An exciton moving across a magnetic field

An electron and a hole with mass ratio m_h/m_e = 1 have pseudomomentum K = 0.2 across a field B = 0.2, which puts their guiding centres K/B = 1 apart. In units with reduced mass and Coulomb coupling 1, their relative motion has H = ½p² + 0.005(x − 1)² + 0.005y² − 1/r. Enclose E, the second level with even parity under y → −y and even parity under z → −z, in the 3D continuum.

Bounds, including intermediate ones, are rounded outwards (lower ones down, upper ones up), and each ε up to which W ≥ 0 is proved is rounded down. Gaps and percentages come from the printed numbers.

Expanded, H = H₀ − 1/r with H₀ = ½p² + 0.005ρ² − 0.01x + 0.005, where ρ² = x² + y². Its normal modes have Ω = 0.1 along x; Ω = 0.1 along y, and motion along z is free. So its spectrum in the sector starts at E₀ = 0.1.

Dropping the harmonic terms leaves the Coulomb level n = 2, so E ≥ −1/8. Giving 0.445p² to the attraction puts its level n = 2 at −0.125/0.89. Then H₀ − 0.445p² starts at 0.1·√0.11 ≥ 0.0331. Together, E ≥ −0.1074.

To prove E ≥ ε, show that H − ε has at most one negative eigenvalue. For a share t of the kinetic energy, write H − ε = [t(p² + λ²)/2 − 1/r] + W. The bracket is diagonal in the Sturmians, which are Coulomb functions with the common exponent λ and ⟨1/r⟩ = 1. Its entries are tλn − 1, with n = radial nodes + ℓ + 1, so only the first few are negative. If W ≥ 0, then W ≥ WP(PWP)⁻¹PW for any projector P (Aronszajn), and with P on a few Sturmians that leaves a finite matrix.

Now P takes all Sturmians with n ≤ N. The upper bound is Rayleigh–Ritz's in the same shells, with its own λ, and both are checked in interval arithmetic.
N | functions | λ | t | lower | upper | gap/binding | seconds, given λ
2 | 3 | 0.7 | 0.57 | −0.075 | −0.051 | 0.15 | 0.01
3 | 7 | 0.6 | 0.68 | −0.0680 | −0.0578 | 0.062 | 0.01
5 | 22 | 0.6 | 0.67 | −0.06363 | −0.06282 | 0.0050 | 0.02
7 | 50 | 1 | 0.294 | −0.063277 | −0.063178 | 6.1e-4 | 0.04
10 | 125 | 1 | 0.29 | −0.0632167 | −0.06321406 | 1.6e-5 | 0.05
14 | 308 | 1 | 0.29 | −0.063214960 | −0.063214932 | 1.7e-7 | 0.2
The binding energy obeys 0.163214932 ≤ E₀ − E ≤ 0.163214960, and relative gaps use its lower end. The earlier lower bounds fall short of the best upper one by 38% (free atom) and 27% (shared kinetic energy).

Keeping only the lowest angular momenta, at N = 10 and the same λ, with t searched afresh:
max ℓ | its weight in ψ at N = 14 (uncertified) | lower | upper
0 | 0.4089 | −0.18 | −0.026
1 | 0.5406 | −0.089 | −0.0575
2 | 0.0404 | −0.0668 | −0.0610
3 | 0.0078 | −0.06354 | −0.06270
4 | 0.0018 | −0.06337 | −0.06306

At N = 10 and λ = 1, a small t leaves more Sturmians with tλn < 1, and a large t makes W ≥ 0 fail sooner:
t | 1/(tλ) | W ≥ 0 is proved up to ε = | lower
0.03 | 33.3 | 0.0834 | none found
0.07 | 14.3 | 0.0614 | none found
0.2 | 5.00 | −0.0106 | −0.0632197
0.29 | 3.45 | −0.0608 | −0.0632167
0.57 | 1.75 | −0.2195 | −0.220

The best Ritz function's moments (uncertified) are ⟨1/r⟩ ≈ 0.320, ⟨x²⟩ ≈ 8.38, ⟨y²⟩ ≈ 3.90, ⟨z²⟩ ≈ 9.59 and ⟨x⟩ ≈ 2.07.

Other levels, bounded the same way:
sector | level | lower | upper | level − E ≥ | ≤
even in y, odd in z | 1 | −0.08220 | −0.08218 | −0.01899 | −0.01896
odd in y, even in z | 1 | −0.04722 | −0.04720 | 0.01599 | 0.01602
odd in y, odd in z | 1 | 0.06991 | 0.06992 | 0.13312 | 0.13314
even in y, even in z | 1 | −0.48558 | −0.48556 | −0.42237 | −0.42234

Varying K/B, which leaves E₀ the same:
K/B | binding at least | at most
0.1 | 0.15152 | 0.15153
0.6 | 0.15850 | 0.15851
1 | 0.16321 | 0.16322
1.3 | 0.16615 | 0.16616